The ground state's angular momentum in a quantum disc in a non-uniform field

The Hamiltonian H = (−i∇ − A)² − 16r² acts on the continuum disc r < 1, with ψ = 0 at r = 1. The field is B = 12r², so A_φ = 3r³. Which angular factor e^(imφ) has the lowest level E, and what is E?

Bounds are rounded outwards (lower ones down, upper ones up). Gaps come from the printed numbers.

The enclosed flux is Φ = 3r⁴ quanta, and sector m has the potential (m − Φ)²/r² − 16r². Since 0 ≤ Φ ≤ 3, any m < 0 or m > 3 has a higher potential everywhere than the nearer of those two, and can't be lowest. Put x = r² and write the radial function as r^|m| f(x). For f > 0 obeying the boundary conditions, a sector's lowest level lies within the range of Hf/f (Barta). When its numerator and denominator are expanded in x^j(1 − x)^(n − j), with n the larger degree, Hf/f is a weighted mean of the ratios of their coefficients. Numerical solutions suggest separating the sectors at 6.

m = 0: Hf = −4x f″ − 4f′ − (16x − 9x³)f.
  f = (1 − x)(3 − x), f′ = −4 + 2x,
  Hf/f = (16 − 48x + 16x² + 27x³ − 9x⁴)/(3 − x).
The ratios are 16/3 ≈ 5.33, 16/11 ≈ 1.45, −32/15 ≈ −2.13, −21/9 ≈ −2.33, 2/2 ≈ 1.00, all below 6.

m = 1: Hf = −4x f″ − 8f′ − (22x − 9x³)f.
  f = (1 − x)(9 − x − 5x² + 2x³), f′ = −10 − 8x + 21x² − 8x³,
  Hf/f = (80 − 22x − 138x² + 191x³ − 53x⁴ − 45x⁵ + 18x⁶)/(9 − x − 5x² + 2x³).
The ratios are 80/9 ≈ 8.89, 458/53 ≈ 8.64, 952/125 ≈ 7.62, 1019/152 ≈ 6.70, 672/101 ≈ 6.65, 240/35 ≈ 6.86, 31/5 ≈ 6.20, all above 6.

m = 2: Hf = −4x f″ − 12f′ − (28x − 9x³)f.
  f = (1 − x)(5 − 3x), f′ = −8 + 6x,
  Hf/f = (96 − 140x + 84x² + 45x³ − 27x⁴)/(5 − 3x).
The ratios are 96/5 ≈ 19.20, 244/17 ≈ 14.35, 240/21 ≈ 11.43, 177/11 ≈ 16.09, 58/2 ≈ 29.00, all above 6.

m = 3: Hf = −4x f″ − 16f′ − (34x − 9x³)f.
  f = (1 − x)(3 − 2x), f′ = −5 + 4x,
  Hf/f = (80 − 102x + 68x² + 27x³ − 18x⁴)/(3 − 2x).
The ratios are 80/3 ≈ 26.67, 218/10 ≈ 21.80, 242/12 ≈ 20.17, 177/6 ≈ 29.50, 55/1 ≈ 55.00, all above 6.

So the ground state has m = 0. Polynomials fitted to flatten Hf/f about the numerical energies, checked exactly, for it and for m = 1, which lies about 5.31 higher:
degree | E ≥ | E ≤ | m = 1 level ≥ | ≤ | E's gap/splitting | seconds
3 | 0.4 | 4.8 | 5.8 | 12.1 | 0.83 | 0.01
4 | 1.98 | 2.64 | 7.56 | 7.86 | 0.12 | 0.01
6 | 2.403 | 2.417 | 7.7198 | 7.7291 | 0.0026 | 0.02
8 | 2.40963 | 2.40985 | 7.72427 | 7.72453 | 4.1e-5 | 0.02
11 | 2.40974292 | 2.40974370 | 7.72440227 | 7.72440311 | 1.5e-7 | 0.02

The candidate sectors' lowest levels are about 2.410 (m = 0), 7.724 (m = 1), 15.561 (m = 2) and 25.816 (m = 3). The commutator bound H ≥ B − 16r² gives only −4.

The lowest sector as B is scaled:
factor | m | lower | upper
0.3 | 0 | 1.9933 | 1.9934
0.55 | 0 | 2.0935 | 2.0936
0.85 | 0 | 2.2861 | 2.2862
1 | 0 | 2.4097 | 2.4098
1.1 | 0 | 2.5013 | 2.5014